Raising a lower bound with T1 and T2 operators, a few at a time: 4 electrons in 4 orbitals of oxirene with its C1–O bond stretched to 2.10 Å

Oxirene (C₂H₂O, SMILES C1=CO1, with its heavy atoms numbered from the left), with its C1–O bond stretched from 1.46 to 2.10 Å. Bond lengths in Å: C1–C2 1.34; C2–O 1.28. We keep 4 electrons in 4 localized RHF/6-31G orbitals, and freeze the other 18. Filled in the mean field: 1 = σ(C1–C2), 2 = π(C1–C2). Empty: 3 = sp(C1) + p(C2) − p(O), 4 = σ*(C1–C2).

Let a_p and b_p remove an up and a down electron from orbital p, and E_pq = a_p†a_q + b_p†b_q. Then H = Σ h_pq E_pq + ½ Σ (pq|rs) (E_pq E_rs − δ_qr E_ps) is defined by these rounded integrals, with h_pq = h_qp and (pq|rs) = (qp|rs) = (rs|pq). Any others are set to zero. That can drop small repulsion integrals. With that and the rounding, this H is only a model of the active space. Energies are in millihartree.
h11 = −2666, h22 = −1902, h33 = −1393, h44 = −1355, h12 = 4, h13 = 11, h14 = −123, h23 = 102, h24 = 35, h34 = 22
(11|11) = 746, (11|22) = 505, (11|33) = 478, (11|44) = 670, (22|22) = 523, (22|33) = 388, (22|44) = 482, (33|33) = 512, (33|44) = 493, (44|44) = 658
(12|12) = 62, (13|13) = 24, (14|14) = 142, (23|23) = 83, (24|24) = 33, (34|34) = 34
(11|12) = 23, (11|13) = −11, (11|14) = 13, (11|23) = −10, (11|24) = −26, (11|34) = 18, (22|12) = −26, (22|13) = 15, (22|14) = 60, (22|23) = −81, (22|24) = −3, (22|34) = 5, (33|12) = 11, (33|13) = −10, (33|14) = −62, (33|23) = 56, (33|24) = −27, (33|34) = 11, (44|12) = 30, (44|13) = −8, (44|14) = −9, (44|23) = 2, (44|24) = −22, (44|34) = 9
(12|14) = −21, (12|23) = 30, (12|24) = 11, (12|34) = −31, (13|14) = 12, (13|23) = −10, (13|24) = −13, (13|34) = −17, (14|23) = −76, (14|24) = 27, (14|34) = −3, (23|24) = −17, (23|34) = −5, (24|34) = −3

E₀ is the lowest energy of this finite-basis H for N↑ = 2 up and N↓ = 2 down electrons. Write u_p = a_p†a_p and d_p = b_p†b_p for the occupations. ⟨H⟩ is linear in the moments, the expectation values of normal-ordered products, which make up the reduced density matrices (RDMs). As H is real, we can take the state to be real, so that a product and its adjoint have the same moment. We also average every state over exchanging up and down, so that ⟨d1⟩ = ⟨u1⟩ and so on. Minimizing ⟨H⟩ over all values of the moments that meet a chosen set of necessary conditions is a semidefinite program, and gives a lower bound (the variational 2-RDM method, or bootstrap).

The N-representability conditions that we impose are:
- Sum rules: ⟨(N↑ − 2)X⟩ = ⟨(N↓ − 2)X⟩ = 0, where X is 1, a_p†a_q or b_p†b_q.
- The square O†O has ⟨O†O⟩ ≥ 0 for every real combination O of the operators in a chosen basis, so that their moment matrix ⟨A†B⟩ is positive semidefinite. It has a block for each way of changing N↑ and N↓, up to exchanging them: a†a (with b†b and 1), a†b, aa, ba, a†a†, a†b†, a and a†. Complete blocks give the P (pair), Q (hole pair) and G (particle–hole) conditions.

For a cubic operator O, the three-body terms cancel in the anticommutator {O†, O} = O†O + OO†, which we take as its square. So ⟨{O†, O}⟩ ≥ 0 is one more condition on the same moments (Erdahl). Cubic operators in the basis get blocks of their own, with entries ⟨{A†, B}⟩. The blocks are a†aa (with b†ba) and b†aa, which if complete give the T2 condition, and aaa and baa, which give T1.

This H is small enough to diagonalize, so we do that first. To make a trial state, we take the main kets of the exact lowest state, and optimize and round their amplitudes. This trial state, which we don't normalize, gives an upper bound. In its kets, pq creates the singlet pair a_p†b_q† + a_q†b_p†, and pp creates a_p†b_p†.
ψ = 1000|11 22⟩ − 93|11 33⟩ − 53|22 44⟩ + 43|11 23⟩ + 30|14 23⟩ + 20|11 34⟩ − 19|11 44⟩ + 15|12 44⟩ − 13|12 34⟩ − 11|22 33⟩ − 10|14 33⟩ + 7|33 44⟩ − 4|11 24⟩ − 4|13 22⟩ + 4|14 22⟩ − 4|22 34⟩ − 2|12 33⟩
Its energy is U ≈ −5999.324, and its correlation energy, counted from its first ket, is 28. The orbitals hold 1.99, 1.97, 0.03 and 0.01 electrons. By the gap we mean U minus the lower bound, and by a gain or loss a rise or fall of the lower bound. We also use E₀ to judge our progress and decide when to stop.

We start with every linear and quadratic operator in the basis. The bound is then −5999.961.

At each step we look for single operators or small groups that would rule out the current minimizer, and shortlist them, mainly by cheap estimates that use ψ. We try each candidate by solving again, and keep the one that raises the bound most per operator. Those that we show or work through are picked afterwards: the winner, and a sample that favours large gains and violations. Choices are made before rounding, and ties or very near ties are broken arbitrarily. Gains, losses and computed bounds follow from the rounded gaps, so a very small gain or loss shows as zero. Moments, matrix entries, weights and other diagnostics are each rounded from unrounded values, so they can disagree in the last digits, or show as zero when small. Numbers are computed in floating point unless they are called proved. Proved bounds are rounded outwards, and the windows between them come from the printed numbers, as do percentages. By the minimizer we mean the optimal moments, taken near their analytic centre if they aren't unique.

The dual solution is a certificate: it writes ⟨H⟩ as the bound plus nonnegative terms, such as weighted squares. A term's slack is its value in ψ, so the slacks add up to the gap and show where the bound, or ψ, falls short. In a tight certificate, an operator's square can therefore have a large weight only if the operator nearly annihilates ψ. A certificate's split into squares isn't unique, so squares that we quote in different places can come from different splits. If a square averages to −v at the minimizer, forcing it up to zero should raise the bound by about kv²/2, where k is its stiffness. A new operator often gains more than that, since it allows other squares too. One extra solve gives the stiffness of every square: 1/k = gᵀ(∇²Φ)⁻¹g, where g is the gradient of that average with respect to the independent moments, and Φ = −μ Σ log det is the interior-point solver's barrier, summed over the blocks and scalar inequalities, at the central path's point with μ = gap/200.

Step 1. The gap is 0.637. We try 22 candidates, and show 10.
Terms with most slack, taking at most one from each block: the square of a1†a4 + b1†b4 − 0.43 a2†a3 − 0.43 b2†b3 + … with weight 410 has 0.17; the square of a1†b1 + 0.99 a4†b4 + 0.46 a2†b2 + 0.44 a3†b3 + … with weight 160 has 0.040; the square of a2†b2† − 0.38 a1†b1† − 0.36 a2†b3† − 0.36 a3†b2† + … with weight 64 has 0.037.
(a) The minimizer has ⟨u3⟩ = 0.0150 (0.0139 in ψ). For A = b3a3a2, B = b4a3a1 and C = b3a4a2,
⟨{A†, A}⟩ = 1 − ⟨u2⟩ − 2⟨u3⟩ + ⟨u2u3⟩ + ⟨u2d3⟩ + ⟨u3d3⟩ = 0.00033
⟨{A†, B}⟩ = ⟨a1†b4†b3a2⟩ = 0.0017, ⟨{B†, B}⟩ = 1 − ⟨u1⟩ − ⟨u3⟩ − ⟨u4⟩ + ⟨u1u3⟩ + ⟨u1d4⟩ + ⟨u3d4⟩ = 0.0046
⟨{A†, C}⟩ = −⟨a3†a4⟩ + ⟨u2a3†a4⟩ + ⟨d3a3†a4⟩ = 0.0015, ⟨{B†, C}⟩ = 0, ⟨{C†, C}⟩ = 1 − ⟨u2⟩ − ⟨u3⟩ − ⟨u4⟩ + ⟨u2u4⟩ + ⟨u2d3⟩ + ⟨u3d4⟩ = 0.007
So O = A − 0.3B − 0.2C has ⟨{O†, O}⟩ = −0.00060, against 0.00010 in ψ.
Adding b4a3a1, b3a3a2 and b3a4a2 would give the enlarged matrix the lowest eigenvalue −0.00051, whose eigenvector's square has stiffness 530000, which suggests a gain of 0.069. They gain 0.068, though none of them helps alone.
(b) The minimizer has ⟨u2d3⟩ = 0.0051 (0.0046 in ψ) and ⟨u2u3⟩ = 0.00005 (0.00032 in ψ). For A = b2†a3a2 and B = b1†a3a2,
⟨{A†, A}⟩ = ⟨u2⟩ + ⟨u2u3⟩ − ⟨u2d2⟩ − ⟨u2d3⟩ = 0.00009
⟨{A†, B}⟩ = ⟨a1†a2⟩ − ⟨d2a1†a2⟩ − ⟨d3a1†a2⟩ = −0.00077, ⟨{B†, B}⟩ = ⟨u1⟩ − ⟨u1d2⟩ − ⟨u1d3⟩ + ⟨u2u3⟩ = 0.0006
So O = A + 0.7B has ⟨{O†, O}⟩ = −0.00069, against 0.00016 in ψ.
Adding b1†a3a2 and b2†a3a2 would give eigenvalue −0.00047 and stiffness 650000, so we expect 0.072. They gain 0.073, though neither helps alone.
Gains from other candidates: b3†a3a1, b3†a4a1 and b4†a4a2 → 0.068; b3†a3a1, b4†a4a1 and b4†a3a2 → 0.048; b3†a4a1, b3†a3a2 and b4†a4a2 → 0.090; b4a3a1, b3a4a1 and b3a3a2 → 0.090; b1a4a1 and b2a4a1 → 0.073; b2a4a1 and b1a4a2 → 0.040; b4a4a1, b4a3a2 and b3a4a2 → 0.048; b1a3a2 and b2a3a2 → 0.032.
We keep b1†a3a2 and b2†a3a2. Since b1†a3a2 puts an electron into the nearly full σ(C1–C2), and its adjoint puts an electron into the nearly full π(C1–C2), both nearly annihilate ψ, and its square averages to only 0.0009 there. The new certificate has b1†a3a2 in the square of b2†a3a2 + 0.8 b1†a3a2, with weight 153.

Step 2. The gap is 0.564. We try 24 candidates, and show 9.
(a) The minimizer has ⟨a2†b3†b2a3⟩ = 0.0037 (0.0043 in ψ; coefficient 166 in ⟨H⟩, counting every term with this moment) and ⟨u3d3⟩ = 0.0096 (0.0088 in ψ). For A = b3†a4a3, B = b2†a3a1, C = b2†a4a2 and D = b2†a4a3,
⟨{A†, A}⟩ = ⟨u3⟩ + ⟨u3u4⟩ − ⟨u3d3⟩ − ⟨u3d4⟩ = 0.00349
⟨{A†, B}⟩ = ⟨a1†b3†b2a4⟩ = −0.00417, ⟨{B†, B}⟩ = ⟨u2⟩ + ⟨u1u3⟩ − ⟨u1d2⟩ − ⟨u2d3⟩ = 0.0119
⟨{A†, C}⟩ = −⟨a2†b3†b2a3⟩ = −0.00372, ⟨{B†, C}⟩ = ⟨a1†a3†a4a2⟩ = 0.00673, ⟨{C†, C}⟩ = ⟨u2⟩ + ⟨u2u4⟩ − ⟨u2d2⟩ − ⟨u2d4⟩ = 0.0062
⟨{A†, D}⟩ = ⟨a2†a3⟩ − ⟨d3a2†a3⟩ − ⟨d4a2†a3⟩ = 0.0439, ⟨{B†, D}⟩ = −⟨u3a1†a4⟩ + ⟨d2a1†a4⟩ = 0.0031, ⟨{C†, D}⟩ = −⟨d2a2†a3⟩ + ⟨u4a2†a3⟩ = −0.0441, ⟨{D†, D}⟩ = ⟨u2⟩ − ⟨u2d3⟩ − ⟨u2d4⟩ + ⟨u3u4⟩ = 0.98
So O = A + 0.8B − 0.7C − 0.08D has ⟨{O†, O}⟩ = −0.00095, against 0.00063 in ψ.
Adding b2†a3a1, b2†a4a2, b2†a4a3 and b3†a4a3 would give eigenvalue −0.00076 and stiffness 330000, so we expect 0.10. They gain 0.135.
(b) The minimizer has ⟨u3⟩ = 0.0149 (0.0139 in ψ). For A = b3a3a2 and B = b4a3a2,
⟨{A†, A}⟩ = 1 − ⟨u2⟩ − 2⟨u3⟩ + ⟨u2u3⟩ + ⟨u2d3⟩ + ⟨u3d3⟩ = 0.00047
⟨{A†, B}⟩ = −⟨a3†a4⟩ + ⟨d2a3†a4⟩ + ⟨d3a3†a4⟩ = 0.00066, ⟨{B†, B}⟩ = 1 − ⟨u2⟩ − ⟨u3⟩ − ⟨u4⟩ + ⟨u2u3⟩ + ⟨u2d4⟩ + ⟨u3d4⟩ = 0.00059
So O = A − 0.9B has ⟨{O†, O}⟩ = −0.00024, against 0.00019 in ψ.
Adding b3a3a2 and b4a3a2 would give eigenvalue −0.00013 and stiffness 620000, so we expect 0.005. They gain 0.004, though neither helps alone.
Gains from other candidates: b1†a3a1 → 0.001; b1†a4a2 and b2†a4a2 → 0.022; b2†a2a1, b2†a3a1, b3†a3a1 and b3†a4a2 → 0.073; b2†a3a1 → 0.005; b2†a4a2 → 0.007; b3†a2a1 → 0.009; b4†a2a1 → 0.016.
We keep b2†a3a1, b2†a4a2, b2†a4a3 and b3†a4a3. To see why b3†a4a3 and b2†a4a3 go together, note that (b3†a4a3)†|11 23⟩ = (b2†a4a3)†|11 22⟩. These kets have amplitudes 43 and 1000 in ψ, so they cancel in the adjoint of b3†a4a3 − 0.043 b2†a4a3. Its square averages to 0.0017 in ψ, against 0.0036 for b3†a4a3 alone. The new certificate has b2†a4a3 in the square of b3†a4a3 − 0.91 b2†a4a2 − 0.82 b1†a3a2 − 0.09 b2†a4a3 + …, with weight 119, and its cross terms with b2†a4a3 supply 19 of the coefficient 20 of ⟨u4a2†a3⟩ in ⟨H⟩.

Step 3. The gap is 0.429. We try 24 candidates, and show 8.
Terms with most slack: the square of a1†a4 + b1†b4 − 0.26 a2†a3 − 0.26 b2†b3 + … with weight 542 has 0.15; the square of b3†a4a3 − 0.99 b1†a3a2 − 0.91 b2†a4a2 + 0.75 b2†a3a1 + … with weight 114 has 0.07.
For A = b2†a3a2, B = b1†a3a1 and C = b2†a4a2,
⟨{A†, A}⟩ = ⟨u2⟩ + ⟨u2u3⟩ − ⟨u2d2⟩ − ⟨u2d3⟩ = 0.00056
⟨{A†, B}⟩ = −⟨a1†b2†b1a2⟩ = −0.00154, ⟨{B†, B}⟩ = ⟨u1⟩ + ⟨u1u3⟩ − ⟨u1d1⟩ − ⟨u1d3⟩ = 0.00412
⟨{A†, C}⟩ = ⟨u2a3†a4⟩ − ⟨d2a3†a4⟩ = 0.00071, ⟨{B†, C}⟩ = 0, ⟨{C†, C}⟩ = ⟨u2⟩ + ⟨u2u4⟩ − ⟨u2d2⟩ − ⟨u2d4⟩ = 0.006
So O = A + 0.4B − 0.1C has ⟨{O†, O}⟩ = −0.000095, against 0.000072 in ψ.
Adding b1†a3a1 would give eigenvalue −0.00012 and stiffness 1300000, so we expect 0.009. It gains 0.022.
Other candidates:
add | lowest eigenvector of the enlarged matrix | eigenvalue −v | eigenvector's square in ψ | k | kv²/2 | gain
b2†a2a1 | 0.5 b2†a3a1 − 0.5 b2†a4a2 + 0.4 b2†a2a1 + 0.4 b2†a3a2 + … | −0.00025 | 0.000054 | 660000 | 0.021 | 0.032
b3†a2a1 | 0.6 b2†a3a1 − 0.6 b2†a4a2 + 0.5 b3†a4a3 − 0.02 b3†a2a1 + … | −0.00012 | 0.000063 | 8300000 | 0.060 | 0.041
b3†a4a1 | 0.5 b2†a4a2 − 0.5 b3†a4a3 − 0.5 b2†a3a1 − 0.4 b3†a4a1 + … | −0.00016 | 0.00021 | 470000 | 0.006 | 0.012
b3†a4a2 | 0.6 b3†a4a3 − 0.6 b2†a4a2 + 0.5 b2†a3a1 − 0.2 b3†a4a2 + … | −0.00011 | 0.00018 | 1300000 | 0.008 | 0.014
b4†a2a1 | 0.8 b2†a3a2 + 0.5 b1†a3a2 − 0.2 b2†a4a2 − 0.011 b4†a2a1 + … | −0.000078 | 0.000011 | 5600000 | 0.017 | 0.019
b4†a3a2 | 0.6 b4†a3a2 − 0.5 b3†a4a3 + 0.4 b2†a4a2 − 0.4 b2†a3a1 + … | −0.00028 | 0.00027 | 540000 | 0.021 | 0.026
b2a4a1, b1a4a2 | 0.9 b2a4a1 − 0.3 b1a4a2 | −0.000011 | 0.00012 | 1000000 | <0.001 | 0.000
We keep b3†a2a1.

Step 4. The gap is 0.388. We try 22 candidates.
Slack in each block or other part of the certificate, leaving out any that rounds to zero: a†a 0.263, a†b 0.033, aa 0.004, ba 0.011, a†a† 0.004, a†b† 0.030, b†aa 0.043.
As a check, we then solve for each operator not yet in block b†aa, with these gains: b1†a2a1 → 0.000; b1†a3a1 → 0.008; b1†a4a1 → 0.006; b1†a4a2 → 0.017; b1†a4a3 → 0.002; b2†a2a1 → 0.020; b2†a4a1 → 0.012; b3†a3a1 → 0.018; b3†a4a1 → 0.011; b3†a3a2 → 0.002; b3†a4a2 → 0.023; b4†a2a1 → 0.040; b4†a3a1 → 0.001; b4†a4a1 → 0.002; b4†a3a2 → 0.029; b4†a4a2 → 0.001; b4†a4a3 → 0.009.
The best of these is also the best of our candidates. We keep b4†a2a1, which takes two electrons from σ(C1–C2) and π(C1–C2) and puts one into σ*(C1–C2).

Step 5. The gap is 0.348. We try 22 candidates, and show 7.
For A = b2†a4a1, B = b1†a3a2, C = b2†a3a1 and D = b4†a2a1,
⟨{A†, A}⟩ = ⟨u2⟩ + ⟨u1u4⟩ − ⟨u1d2⟩ − ⟨u2d4⟩ = 0.00075
⟨{A†, B}⟩ = 0, ⟨{B†, B}⟩ = ⟨u1⟩ − ⟨u1d2⟩ − ⟨u1d3⟩ + ⟨u2u3⟩ = 0.00077
⟨{A†, C}⟩ = ⟨u1a3†a4⟩ − ⟨d2a3†a4⟩ = −0.00264, ⟨{B†, C}⟩ = −⟨a1†b1†b2a2⟩ = −0.00168, ⟨{C†, C}⟩ = ⟨u2⟩ + ⟨u1u3⟩ − ⟨u1d2⟩ − ⟨u2d3⟩ = 0.0121
⟨{A†, D}⟩ = −⟨a2†b2†b4a4⟩ = 0.0183, ⟨{B†, D}⟩ = ⟨a1†b1†b4a3⟩ = −0.005, ⟨{C†, D}⟩ = −⟨a2†b2†b4a3⟩ = −0.021, ⟨{D†, D}⟩ = ⟨u4⟩ + ⟨u1u2⟩ − ⟨u1d4⟩ − ⟨u2d4⟩ = 0.98
So O = A + 0.4B + 0.3C − 0.01D has ⟨{O†, O}⟩ = −0.00013, against 0.000073 in ψ.
Adding b2†a4a1 would give eigenvalue −0.00018 and stiffness 1600000, so we expect 0.026. It gains 0.042.
Other candidates:
add | eigenvector | −v | in ψ | k | kv²/2 | gain
b1†a4a1 | 0.7 b1†a4a1 + 0.5 b1†a3a2 − 0.4 b3†a4a3 + 0.3 b2†a3a2 + … | −0.000073 | 0.000019 | 1700000 | 0.005 | 0.019
b1†a4a3, b3†a4a2, b4†a3a2 | 0.7 b4†a3a2 − 0.5 b3†a4a3 − 0.3 b2†a3a1 + 0.3 b2†a4a2 + … | −0.00052 | 0.000055 | 460000 | 0.062 | 0.055
b3†a4a1 | 0.6 b2†a3a1 + 0.5 b3†a4a3 − 0.5 b2†a4a2 + 0.3 b3†a4a1 + … | −0.000080 | 0.000056 | 980000 | 0.003 | 0.008
b3†a4a2 | 0.6 b3†a4a3 + 0.6 b2†a3a1 − 0.4 b2†a4a2 − 0.2 b3†a4a2 + … | −0.00012 | 0.000048 | 1600000 | 0.012 | 0.023
b4†a3a2 | 0.6 b4†a3a2 − 0.6 b3†a4a3 − 0.4 b2†a3a1 + 0.3 b2†a4a2 + … | −0.00031 | 0.00021 | 600000 | 0.029 | 0.033
b4†a4a3 | 0.6 b1†a3a2 − 0.5 b3†a4a3 − 0.5 b4†a4a3 + 0.3 b2†a4a2 + … | −0.00012 | 0.000036 | 2300000 | 0.017 | 0.019
We keep b2†a4a1, which takes two electrons from σ(C1–C2) and σ*(C1–C2) and puts one into π(C1–C2). Since b2†a4a1 takes an electron from the nearly empty σ*(C1–C2), and its adjoint puts an electron into the nearly full σ(C1–C2), both nearly annihilate ψ, and its square averages to only 0.0009 there. The new certificate has b2†a4a1 in the square of b2†a4a1 + 0.39 b1†a3a2 + 0.15 b2†a3a1 − 0.015 b4†a2a1 + …, with weight 472, and its cross terms with b2†a4a1 supply 14 of the coefficient 66 of ⟨a2†b2†b4a4⟩ in ⟨H⟩.

Step 6. The gap is 0.306. We try 23 candidates, and show 7.
Terms with most slack: the square of a1†a4 + b1†b4 − 0.26 a2†a3 − 0.26 b2†b3 + … with weight 582 has 0.14.
The minimizer has ⟨u3d3⟩ = 0.00917 (0.00882 in ψ). For A = b1†a4a1, B = b3†a4a3, C = b2†a4a3 and D = b4†a2a1,
⟨{A†, A}⟩ = ⟨u1⟩ + ⟨u1u4⟩ − ⟨u1d1⟩ − ⟨u1d4⟩ = 0.000582
⟨{A†, B}⟩ = −⟨a1†b3†b1a3⟩ = 0.000917, ⟨{B†, B}⟩ = ⟨u3⟩ + ⟨u3u4⟩ − ⟨u3d3⟩ − ⟨u3d4⟩ = 0.00366
⟨{A†, C}⟩ = −⟨a1†b2†b1a3⟩ = 0.0003, ⟨{B†, C}⟩ = ⟨a2†a3⟩ − ⟨d3a2†a3⟩ − ⟨d4a2†a3⟩ = 0.0433, ⟨{C†, C}⟩ = ⟨u2⟩ − ⟨u2d3⟩ − ⟨u2d4⟩ + ⟨u3u4⟩ = 0.98
⟨{A†, D}⟩ = −⟨a1†b2†b4a4⟩ = 0.0144, ⟨{B†, D}⟩ = 0, ⟨{C†, D}⟩ = 0, ⟨{D†, D}⟩ = ⟨u4⟩ + ⟨u1u2⟩ − ⟨u1d4⟩ − ⟨u2d4⟩ = 0.98
So O = A − 0.5B + 0.02C − 0.015D has ⟨{O†, O}⟩ = −0.000094, against 0.000048 in ψ.
Adding b1†a4a1 would give eigenvalue −0.00014 and stiffness 1400000, so we expect 0.014. It gains 0.033.
Other candidates:
add | eigenvector | −v | in ψ | k | kv²/2 | gain
b1†a3a1 | 0.8 b2†a3a2 + 0.4 b1†a3a1 − 0.2 b1†a3a2 − 0.2 b2†a4a2 + … | −0.00012 | 0.000021 | 1900000 | 0.014 | 0.030
b2†a2a1 | 0.5 b2†a3a1 + 0.5 b2†a3a2 + 0.4 b2†a2a1 − 0.4 b2†a4a2 + … | −0.00019 | 0.000067 | 500000 | 0.009 | 0.022
b3†a4a1 | 0.6 b2†a3a1 − 0.5 b2†a4a2 + 0.4 b3†a4a3 + 0.3 b3†a4a1 + … | −0.000053 | 0.000044 | 2300000 | 0.003 | 0.009
b3†a3a2 | 0.6 b2†a3a2 + 0.6 b1†a3a2 + 0.4 b2†a4a1 − 0.3 b3†a3a2 + … | −0.000029 | 0.000043 | 3100000 | 0.001 | 0.005
b4†a3a2 | 0.6 b3†a4a3 − 0.6 b4†a3a2 + 0.4 b2†a3a1 − 0.3 b2†a4a2 + … | −0.00019 | 0.00017 | 660000 | 0.012 | 0.021
b4†a4a3 | 0.7 b2†a3a2 + 0.5 b4†a4a3 − 0.3 b2†a4a2 + 0.3 b3†a4a3 + … | −0.00014 | 0.000031 | 2500000 | 0.025 | 0.039
We keep b4†a4a3.

Step 7. The gap is 0.267. We try 22 candidates, and show 11.
(a) The minimizer has ⟨u1d3⟩ = 0.01210 (0.01181 in ψ). For A = b4†a4a3, B = b1†a3a1 and C = b2†a3a2,
⟨{A†, A}⟩ = ⟨u4⟩ + ⟨u3u4⟩ − ⟨u3d4⟩ − ⟨u4d4⟩ = 0.00188
⟨{A†, B}⟩ = ⟨a1†b4†b1a4⟩ = 0.002719, ⟨{B†, B}⟩ = ⟨u1⟩ + ⟨u1u3⟩ − ⟨u1d1⟩ − ⟨u1d3⟩ = 0.00404
⟨{A†, C}⟩ = ⟨a2†b4†b2a4⟩ = −0.000757, ⟨{B†, C}⟩ = −⟨a1†b2†b1a2⟩ = −0.001348, ⟨{C†, C}⟩ = ⟨u2⟩ + ⟨u2u3⟩ − ⟨u2d2⟩ − ⟨u2d3⟩ = 0.00056
So O = A − 0.9B − 0.8C has ⟨{O†, O}⟩ = −0.00011, against 0.000010 in ψ.
Adding b1†a3a1 would give eigenvalue −0.000056 and stiffness 4900000, so we expect 0.008. It gains 0.018.
(b) The minimizer has ⟨u3d3⟩ = 0.00913 (0.00882 in ψ). For A = b1†a4a1, B = b3†a4a3, C = b2†a4a3 and D = b4†a2a1,
⟨{A†, A}⟩ = ⟨u1⟩ + ⟨u1u4⟩ − ⟨u1d1⟩ − ⟨u1d4⟩ = 0.000568
⟨{A†, B}⟩ = −⟨a1†b3†b1a3⟩ = 0.000861, ⟨{B†, B}⟩ = ⟨u3⟩ + ⟨u3u4⟩ − ⟨u3d3⟩ − ⟨u3d4⟩ = 0.00362
⟨{A†, C}⟩ = −⟨a1†b2†b1a3⟩ = 0.0003, ⟨{B†, C}⟩ = ⟨a2†a3⟩ − ⟨d3a2†a3⟩ − ⟨d4a2†a3⟩ = 0.0431, ⟨{C†, C}⟩ = ⟨u2⟩ − ⟨u2d3⟩ − ⟨u2d4⟩ + ⟨u3u4⟩ = 0.98
⟨{A†, D}⟩ = −⟨a1†b2†b4a4⟩ = 0.0143, ⟨{B†, D}⟩ = 0, ⟨{C†, D}⟩ = 0, ⟨{D†, D}⟩ = ⟨u4⟩ + ⟨u1u2⟩ − ⟨u1d4⟩ − ⟨u2d4⟩ = 0.98
So O = A − 0.5B + 0.02C − 0.015D has ⟨{O†, O}⟩ = −0.000055, against 0.000048 in ψ.
Adding b1†a4a1 would give eigenvalue −0.000079 and stiffness 2200000, so we expect 0.007. It gains 0.020.
Gains from other candidates: b1†a2a1 → 0.010; b1†a4a2 → 0.006; b1†a4a2, b3†a4a2 and b4†a3a2 → 0.049; b2†a2a1 and b4†a3a2 → 0.033; b3†a4a1 → 0.005; b3†a4a2 and b4†a3a2 → 0.030; b4†a3a1 → 0.015; b4†a3a2 → 0.016; b4†a4a2 → 0.007.
We keep b1†a4a1, which takes two electrons from σ(C1–C2) and σ*(C1–C2) and puts one into σ(C1–C2).

Step 8. The gap is 0.247. We try 17 candidates, and show 6.
Slack by part: a†a 0.163, a†b 0.010, aa 0.001, ba 0.020, a†a† 0.001, a†b† 0.024, b†aa 0.028.
(a) The minimizer has ⟨u1d3⟩ = 0.01206 (0.01181 in ψ). For A = b4†a4a3, B = b1†a3a1 and C = b2†a3a2,
⟨{A†, A}⟩ = ⟨u4⟩ + ⟨u3u4⟩ − ⟨u3d4⟩ − ⟨u4d4⟩ = 0.001851
⟨{A†, B}⟩ = ⟨a1†b4†b1a4⟩ = 0.002717, ⟨{B†, B}⟩ = ⟨u1⟩ + ⟨u1u3⟩ − ⟨u1d1⟩ − ⟨u1d3⟩ = 0.00406
⟨{A†, C}⟩ = ⟨a2†b4†b2a4⟩ = −0.000769, ⟨{B†, C}⟩ = −⟨a1†b2†b1a2⟩ = −0.001336, ⟨{C†, C}⟩ = ⟨u2⟩ + ⟨u2u3⟩ − ⟨u2d2⟩ − ⟨u2d3⟩ = 0.00057
So O = A − 0.9B − 0.7C has ⟨{O†, O}⟩ = −0.000078, against 0.000012 in ψ.
Adding b1†a3a1 would give eigenvalue −0.000057 and stiffness 4300000, so we expect 0.007. It gains 0.013.
(b) The minimizer has ⟨a2†b3†b4a4⟩ = −0.0004 (−0.0007 in ψ; coefficient −12 in ⟨H⟩) and ⟨u3d3⟩ = 0.00909 (0.00882 in ψ). For A = b3†a4a3, B = b4†a3a2, C = b2†a3a1 and D = b2†a4a3,
⟨{A†, A}⟩ = ⟨u3⟩ + ⟨u3u4⟩ − ⟨u3d3⟩ − ⟨u3d4⟩ = 0.00361
⟨{A†, B}⟩ = ⟨a2†b3†b4a4⟩ = −0.000372, ⟨{B†, B}⟩ = ⟨u4⟩ + ⟨u2u3⟩ − ⟨u2d4⟩ − ⟨u3d4⟩ = 0.00073
⟨{A†, C}⟩ = ⟨a1†b3†b2a4⟩ = −0.00416, ⟨{B†, C}⟩ = −⟨a1†b4†b2a2⟩ = −0.00038, ⟨{C†, C}⟩ = ⟨u2⟩ + ⟨u1u3⟩ − ⟨u1d2⟩ − ⟨u2d3⟩ = 0.0119
⟨{A†, D}⟩ = ⟨a2†a3⟩ − ⟨d3a2†a3⟩ − ⟨d4a2†a3⟩ = 0.0429, ⟨{B†, D}⟩ = ⟨a2†b2†b4a4⟩ = −0.0193, ⟨{C†, D}⟩ = −⟨u3a1†a4⟩ + ⟨d2a1†a4⟩ = 0.0031, ⟨{D†, D}⟩ = ⟨u2⟩ − ⟨u2d3⟩ − ⟨u2d4⟩ + ⟨u3u4⟩ = 0.977
So O = A − 0.8B + 0.3C − 0.06D has ⟨{O†, O}⟩ = −0.00017, against 0.00047 in ψ.
Adding b4†a3a2 would give eigenvalue −0.00027 and stiffness 660000, so we expect 0.024. It gains 0.029.
Gains from other candidates: b1†a2a1 → 0.007; b1†a4a3 → 0.007; b2†a2a1 → 0.021; b3†a4a1 → 0.007.
We keep b4†a3a2. The new certificate has b4†a3a2 in the square of b2†a4a1 − 0.84 b3†a4a3 + 0.7 b1†a4a1 + 0.68 b1†a3a2 + 0.25 b4†a3a2 + …, with weight 222, and its cross terms with b4†a3a2 supply −77 of the coefficient −248 of ⟨d3a1†a4⟩ in ⟨H⟩.

Step 9. The gap is 0.218. We try 19 candidates, and show 8.
Terms with most slack: the square of a1†a4 + b1†b4 − 0.24 a2†a3 − 0.24 b2†b3 + … with weight 592 has 0.13.
add | eigenvector | −v | in ψ | k | kv²/2 | gain
b1†a2a1 | 0.6 b2†a3a2 + 0.5 b4†a4a3 − 0.4 b1†a3a2 + 0.2 b1†a2a1 + … | −0.000038 | 0.0000081 | 3000000 | 0.002 | 0.006
b1†a3a1 | 0.6 b1†a3a1 − 0.5 b4†a4a3 − 0.4 b1†a3a2 + 0.3 b1†a4a1 + … | −0.000030 | 0.0000047 | 6600000 | 0.003 | 0.006
b2†a2a1 | 0.5 b2†a3a1 + 0.4 b3†a4a3 + 0.4 b1†a3a2 + 0.4 b2†a2a1 + … | −0.00010 | 0.000010 | 1500000 | 0.008 | 0.012
b2†a2a1, b3†a3a1, b3†a4a2 | 0.5 b3†a4a2 + 0.5 b1†a3a2 + 0.5 b2†a3a2 + 0.4 b2†a2a1 + … | −0.00019 | 0.000004 | 690000 | 0.012 | 0.026
b3†a3a1 | 0.5 b2†a3a1 + 0.5 b3†a4a3 + 0.4 b1†a3a2 − 0.2 b3†a3a1 + … | −0.000072 | 0.000013 | 2900000 | 0.008 | 0.014
b3†a3a2 | 0.4 b4†a4a3 − 0.4 b3†a3a2 + 0.4 b3†a4a3 + 0.3 b2†a3a2 + … | −0.000045 | 0.000011 | 1200000 | 0.001 | 0.003
b3†a4a2 | 0.6 b2†a3a1 + 0.6 b3†a4a3 − 0.4 b4†a3a2 − 0.2 b3†a4a2 + … | −0.000077 | 0.000016 | 2100000 | 0.006 | 0.013
b4†a4a2 | 0.6 b2†a3a2 + 0.5 b4†a4a3 − 0.4 b2†a4a2 + 0.1 b4†a4a2 + … | −0.000022 | 0.0000074 | 5500000 | 0.001 | 0.003
We keep b3†a3a1.

Step 10. The gap is 0.204. We try 20 candidates, and show 7.
add | eigenvector | −v | in ψ | k | kv²/2 | gain
b1†a2a1 | 0.5 b2†a3a2 − 0.5 b4†a3a2 + 0.3 b4†a4a3 + 0.3 b1†a2a1 + … | −0.000059 | 0.0000026 | 2800000 | 0.005 | 0.011
b1†a4a3, b4†a3a1, b4†a4a2 | 0.7 b4†a4a2 − 0.5 b4†a4a3 − 0.4 b4†a3a1 − 0.4 b2†a4a1 + … | −0.00015 | 0.000003 | 680000 | 0.008 | 0.026
b2†a2a1 | 0.5 b3†a4a3 + 0.5 b2†a3a2 + 0.4 b2†a2a1 + 0.4 b2†a3a1 + … | −0.000038 | 0.0000044 | 1500000 | 0.001 | 0.004
b3†a4a1, b4†a3a1 | 0.7 b3†a4a1 + 0.4 b4†a4a3 − 0.3 b2†a4a2 + 0.3 b2†a3a1 + … | −0.00012 | 0.000009 | 1100000 | 0.008 | 0.020
b3†a3a2 | 0.5 b3†a4a3 − 0.5 b3†a3a2 − 0.4 b4†a3a2 + 0.4 b2†a3a1 + … | −0.000066 | 0.0000036 | 1200000 | 0.003 | 0.006
b3†a4a2 | 0.5 b2†a3a2 − 0.5 b3†a3a1 + 0.4 b3†a4a2 + 0.3 b1†a3a2 + … | −0.00010 | 0.000010 | 1200000 | 0.006 | 0.008
b4†a3a1 | 0.5 b2†a3a2 + 0.4 b4†a4a3 + 0.4 b3†a4a3 + 0.1 b4†a3a1 + … | −0.000040 | 0.0000055 | 6700000 | 0.005 | 0.012
We keep b4†a3a1.

Step 11. The gap is 0.192. We try 18 candidates, and show 10.
add | eigenvector | −v | in ψ | k | kv²/2 | gain
b4†a4a2 | 0.6 b4†a4a2 − 0.5 b4†a4a3 − 0.4 b4†a3a2 − 0.4 b2†a4a1 + … | −0.000085 | 0.000023 | 1100000 | 0.004 | 0.008
b1†a2a1 | 0.6 b1†a2a1 − 0.4 b2†a4a1 − 0.4 b4†a3a2 − 0.3 b1†a4a1 + … | −0.000062 | 0.0000065 | 2200000 | 0.004 | 0.008
b1†a3a1 | 0.6 b1†a3a1 − 0.5 b4†a4a3 + 0.4 b4†a3a2 − 0.3 b1†a3a2 + … | −0.000035 | 0.0000039 | 4400000 | 0.003 | 0.004
b1†a4a2, b1†a4a3, b4†a4a2 | 0.6 b4†a4a2 − 0.6 b4†a4a3 − 0.4 b4†a3a1 − 0.2 b2†a4a1 + … | −0.00016 | 0.000002 | 590000 | 0.008 | 0.021
b1†a4a3 | 0.8 b4†a3a2 − 0.4 b4†a4a3 − 0.3 b2†a4a1 + 0.011 b1†a4a3 + … | −0.000016 | 0.0000020 | 6900000 | 0.001 | 0.001
b1†a4a3, b3†a4a1, b4†a4a2 | 0.6 b4†a4a2 − 0.5 b4†a4a3 − 0.4 b4†a3a1 − 0.3 b3†a4a1 + … | −0.00017 | 0.000005 | 940000 | 0.014 | 0.024
b1†a4a3, b4†a4a2 | 0.7 b4†a4a2 − 0.5 b4†a4a3 − 0.4 b4†a3a1 − 0.3 b2†a4a1 + … | −0.00015 | 0.000004 | 740000 | 0.008 | 0.014
b3†a4a1 | 0.7 b3†a4a1 − 0.3 b2†a4a2 + 0.3 b2†a3a1 + 0.3 b4†a4a3 + … | −0.000095 | 0.0000053 | 1300000 | 0.006 | 0.008
b3†a3a2 | 0.6 b3†a3a2 − 0.4 b3†a4a3 − 0.4 b2†a3a1 + 0.3 b2†a3a2 + … | −0.000053 | 0.000011 | 1100000 | 0.002 | 0.003
b3†a4a2 | 0.5 b3†a3a1 − 0.5 b2†a3a2 − 0.4 b3†a4a2 + 0.3 b1†a4a1 + … | −0.00010 | 0.000007 | 1100000 | 0.006 | 0.005
We keep b4†a4a2, which takes two electrons from π(C1–C2) and σ*(C1–C2) and puts one into σ*(C1–C2). The new certificate has b4†a4a2 in the square of b4†a3a2 − 0.87 b4†a4a2 + 0.79 b2†a4a1 − 0.58 b2†a4a2 + …, with weight 69, and its cross terms with b4†a4a2 supply 70 of the coefficient 140 of ⟨a2†a4⟩ in ⟨H⟩.

Step 12. The gap is 0.184. We try 12 candidates, and show 8.
add | eigenvector | −v | in ψ | k | kv²/2 | gain
b1†a2a1 | 0.6 b1†a2a1 − 0.4 b1†a4a1 − 0.3 b2†a3a1 − 0.3 b1†a3a2 + … | −0.000073 | 0.0000012 | 1700000 | 0.005 | 0.005
b1†a3a1 | 0.5 b4†a3a2 + 0.5 b1†a3a1 − 0.4 b4†a4a3 − 0.3 b1†a3a2 + … | −0.000034 | 0.0000018 | 4900000 | 0.003 | 0.003
b1†a4a2 | 0.6 b4†a4a2 − 0.4 b4†a3a2 + 0.3 b1†a3a2 − 0.2 b1†a4a2 + … | −0.000030 | 0.0000013 | 2600000 | 0.001 | 0.004
b1†a4a3 | 0.7 b4†a4a2 − 0.4 b4†a4a3 − 0.4 b4†a3a1 + 0.017 b1†a4a3 + … | −0.000046 | 0.0000017 | 3200000 | 0.003 | 0.006
b3†a4a1 | 0.7 b3†a4a1 − 0.5 b2†a4a2 + 0.4 b2†a3a1 − 0.2 b1†a3a2 + … | −0.000086 | 0.0000041 | 1500000 | 0.006 | 0.007
b3†a3a2 | 0.7 b3†a3a2 − 0.5 b3†a4a3 − 0.4 b2†a3a1 + 0.2 b4†a4a2 + … | −0.000065 | 0.0000048 | 1600000 | 0.003 | 0.005
b3†a4a2 | 0.6 b2†a3a2 − 0.5 b3†a3a1 + 0.4 b3†a4a2 + 0.3 b1†a3a2 + … | −0.00010 | 0.000003 | 1200000 | 0.006 | 0.008
b4†a4a1 | 0.7 b4†a4a1 − 0.3 b2†a4a2 − 0.3 b2†a3a2 + 0.3 b1†a4a1 + … | −0.000024 | 0.0000036 | 2400000 | 0.001 | 0.003
We keep b3†a4a2.

Step 13. The gap is 0.176. We try 12 candidates, and show 5.
Gains from some candidates: b1†a3a1 → 0.002; b1†a4a2 → 0.005; b1†a4a2, b1†a4a3 and b3†a4a1 → 0.016; b1†a4a3 → 0.005; b3†a3a2 → 0.003.
A larger group can help where its members can't. So when progress is slow, we may also add many of a block's operators at once, and repeatedly drop those that the certificate needs least. Of the groups along the way that are small enough for one step (never over 14) and keep over 15% of the gain that the pruning starts with, we take the one that gains most per operator. Blocks that are hardly violated or lack fewer than four operators are left out. A dash means that the operators added gain too little to be worth pruning, or that pruning left no such group. In block a†aa the pruning starts from only 64 of the missing operators.
block | lowest eigenvalue if complete | missing operators | gain from all | group left by pruning | its gain | per operator
a†aa | −0.00021 | 88 | 0.165 | – | – | –
b†aa | −0.000091 | 8 | 0.019 | b1†a4a2, b1†a4a3 | 0.013 | 0.0065
baa | −0.000091 | 24 | 0.019 | b1a2a1, b2a2a1, b3a2a1, b4a2a1, b1a3a1, b1a4a1, b3a4a1, b4a3a2, b1a4a2, b4a4a2, b1a4a3, b3a4a3, b4a4a3 | 0.014 | 0.0011
We keep b1†a4a2 and b1†a4a3.

With 18 operators added, the bound is −5999.487 and the gap is 0.163. We stop here, after trying two more steps and undoing them, because they gain little per operator. The first one's best candidate, b3†a3a2, would gain only 0.003. Adding many operators at once and pruning them gives no better small group.

To judge what completing one block would gain, we can add up kv²/2 over the negative eigenvectors that it would have at the last minimizer:
block | lowest eigenvalue | Σ kv²/2 | gain
a†aa | −0.00015 | 0.055 | 0.152
b†aa | −0.000054 | 0.002 | 0.006
aaa | 0 | 0 | 0.000
baa | −0.000054 | 0.002 | 0.006
Completing every cubic block would leave a gap of 0.011.

The sum-of-squares certificate for the conditions that we chose, rounded to rational numbers and verified in exact arithmetic, proves E₀ ≥ −5999.487. These are some of its main squares:
weight | operator | slack
572 | b2†a3a2 − 0.32 b2†a4a1 + 0.27 b1†a4a1 + 0.16 b3†a4a3 + … | 0.001
499 | b1†a3a2 − 0.46 b3†a4a3 + 0.43 b4†a4a3 − 0.31 b1†a4a2 + … | 0.002
436 | b2†a4a1 − 0.67 b4†a4a3 + 0.32 b1†a4a2 + 0.31 b2†a3a1 + … | 0.001
257 | b1†a4a1 + 0.37 b4†a4a3 + 0.36 b2†a4a2 − 0.11 b1†a4a2 + … | 0.0003
229 | b4†a3a2 − 0.46 b3†a4a3 + 0.18 b3†a3a1 − 0.17 b2†a3a1 + … | 0.0002
218 | b4†a4a2 − 0.46 b4†a3a1 + 0.11 b3†a4a2 − 0.1 b1†a4a2 + … | 0.0002

With the trial state, we have proved −5999.487 ≤ E₀ ≤ −5999.323, a window of 0.164, or 0.59% of ψ's correlation energy. Our earlier diagonalization gave E₀ ≈ −5999.335, so the lower bound is off by 0.152 and the upper by 0.012.